Counting the levels of a potential that changes its power

In the continuum in three dimensions, H = −∇² + V(r) (ħ = 1, mass ½), with V(r) = 0.5r²/√(1 + r²). For E = 5, 4 and 3, limit the number N(ℓ) of levels below E with angular momentum ℓ, and the total Σ(2ℓ + 1)N(ℓ).

Limits and their constants are rounded outwards to the digits shown (lower ones down, upper ones up), before being turned into whole counts. The tables' limits and the percentages come from the printed numbers.

In t = ln r, N(ℓ) counts the levels of −d²/dt² − q below −λ², where λ = ℓ + ½ and q = r²(E − V). At E = 5, q = 5r² − 0.5r⁴/√(1 + r²), which peaks at r ≈ 6.7 and vanishes at 10.0. As q ≤ 75.72 ≤ 9.5², only ℓ ≤ 8 can count (Hardy). Each nodal interval needs its own share of ∫q₊^p dt, where q₊ = max(q, 0) (Bargmann for p = 1, otherwise Glaser–Martin–Grosse–Thirring):
∫q₊ dt ≈ 85.525, times 1/2, gives N ≤ 42.77/λ
∫q₊² dt ≈ 4370.7, times 3/16, gives N ≤ 819.6/λ³
∫q₊⁴ dt ≈ 1.7293×10⁷, times 945/8192, gives N ≤ 1995000/λ⁷
∫√q₊ dt ≈ 15.119, times 2/π, gives N ≤ 9.63, as V is monotonic (Calogero–Cohn)
Solvable wells in t, with y ∝ r^b, give both limits. Morse's c + A(2y − y²) has ⌈(√A − √(λ² − c))/|b| − ½⌉ levels. A negative count means none. Interval arithmetic proves:
(a) Aimed at ℓ = 0, y = (r/6.7)² allows q ≥ 75(2y − y²), so N ≥ ⌈3.830 − λ/2⌉.
(b) Aimed at ℓ = 0, y = (r/6.7)^(3/2) allows q ≤ 77(2y − y²), so N ≤ ⌈5.350 − 2λ/3⌉.
The table has the three integral limits that depend on λ, which are to be rounded down, and the lettered ones, which are to be rounded up. Then come the range that all the limits prove, Calogero and Cohn's included, and the true N from a validated node count.
ℓ | p=1 | p=2 | p=4 | (a) | (b) | proved | N
0 | 85.6 | 6560 | 256000000 | 3.58 | 5.02 | 4–6 | 5
1 | 28.6 | 243 | 117000 | 3.08 | 4.35 | 4–5 | 4
2 | 17.2 | 52.5 | 3270 | 2.58 | 3.69 | 3–4 | 4
3 | 12.3 | 19.2 | 311 | 2.08 | 3.02 | 3–4 | 3
4 | 9.51 | 8.995 | 53.4 | 1.58 | 2.35 | 2–3 | 2
5 | 7.78 | 4.93 | 13.2 | 1.08 | 1.69 | 2 | 2
6 | 6.58 | 2.99 | 4.07 | 0.58 | 1.02 | 1–2 | 1
7 | 5.71 | 1.95 | 1.50 | 0.08 | 0.35 | 1 | 1
8 | 5.04 | 1.34 | 0.63 | −0.42 | −0.31 | 0 | 0
The total, 126, is bracketed by 4 + 12 + 15 + 21 + 18 + 22 + 13 + 15 = 120 and 6 + 15 + 20 + 28 + 27 + 22 + 26 + 15 = 159. For ℓ ≤ 8, Bargmann alone allows 734, and all the integrals 301. Numerically, as λ rises from ½, N drops at λ ≈ 0.622, 2.504, 4.317, 6.090 and 7.837. These have Σλ ≈ 21.370 and Σλ³ ≈ 803.60, which are 50% and 98% of their Lieb–Thirring limits, 42.77 and 819.6.

At E = 4, q = 4r² − 0.5r⁴/√(1 + r²), which peaks at r ≈ 5.4 and vanishes at 8.06. As q ≤ 39.23 ≤ 6.5², only ℓ ≤ 5 can count. The integrals are about 44.364, 1175.1, 1248100 and 10.888, so N ≤ 22.19/λ, 220.4/λ³, 144000/λ⁷ and 6.94.
(a) Aimed at ℓ = 0, y = (r/5.4)² allows q ≥ 39(2y − y²), so N ≥ ⌈2.622 − λ/2⌉.
(b) Aimed at ℓ = 0, y = (r/5.4)^(3/2) allows q ≤ 40(2y − y²), so N ≤ ⌈3.717 − 2λ/3⌉.
ℓ | p=1 | p=2 | p=4 | (a) | (b) | proved | N
0 | 44.4 | 1770 | 18500000 | 2.37 | 3.39 | 3–4 | 3
1 | 14.8 | 65.4 | 8430 | 1.87 | 2.72 | 2–3 | 3
2 | 8.88 | 14.2 | 236 | 1.37 | 2.06 | 2–3 | 2
3 | 6.34 | 5.15 | 22.4 | 0.87 | 1.39 | 1–2 | 2
4 | 4.94 | 2.42 | 3.86 | 0.37 | 0.72 | 1 | 1
5 | 4.04 | 1.33 | 0.95 | −0.13 | 0.06 | 0 | 0
The total, 45, is bracketed by 3 + 6 + 10 + 7 + 9 = 35 and 4 + 9 + 15 + 14 + 9 = 51.

At E = 3, q = 3r² − 0.5r⁴/√(1 + r²), which peaks at r ≈ 4.0 and vanishes at 6.08. As q ≤ 16.97 ≤ 4.5², only ℓ ≤ 3 can count. The integrals are about 19.208, 220.15, 43726 and 7.1608, so N ≤ 9.604/λ, 41.28/λ³, 5045/λ⁷ and 4.56.
(a) Aimed at ℓ = 0, y = (r/4)² allows q ≥ −0.06 + 17(2y − y²), so N ≥ ⌈1.561 − √(λ² + 0.06)/2⌉.
(b) Aimed at ℓ = 0, y = (r/4)^(3/2) allows q ≤ 17(2y − y²), so N ≤ ⌈2.249 − 2λ/3⌉.
ℓ | p=1 | p=2 | p=4 | (a) | (b) | proved | N
0 | 19.3 | 331 | 646000 | 1.28 | 1.92 | 2 | 2
1 | 6.41 | 12.3 | 296 | 0.80 | 1.25 | 1–2 | 1
2 | 3.85 | 2.65 | 8.27 | 0.30 | 0.59 | 1 | 1
3 | 2.75 | 0.97 | 0.79 | −0.20 | −0.08 | 0 | 0
The total, 10, is bracketed by 2 + 3 + 5 = 10 and 2 + 6 + 5 = 13.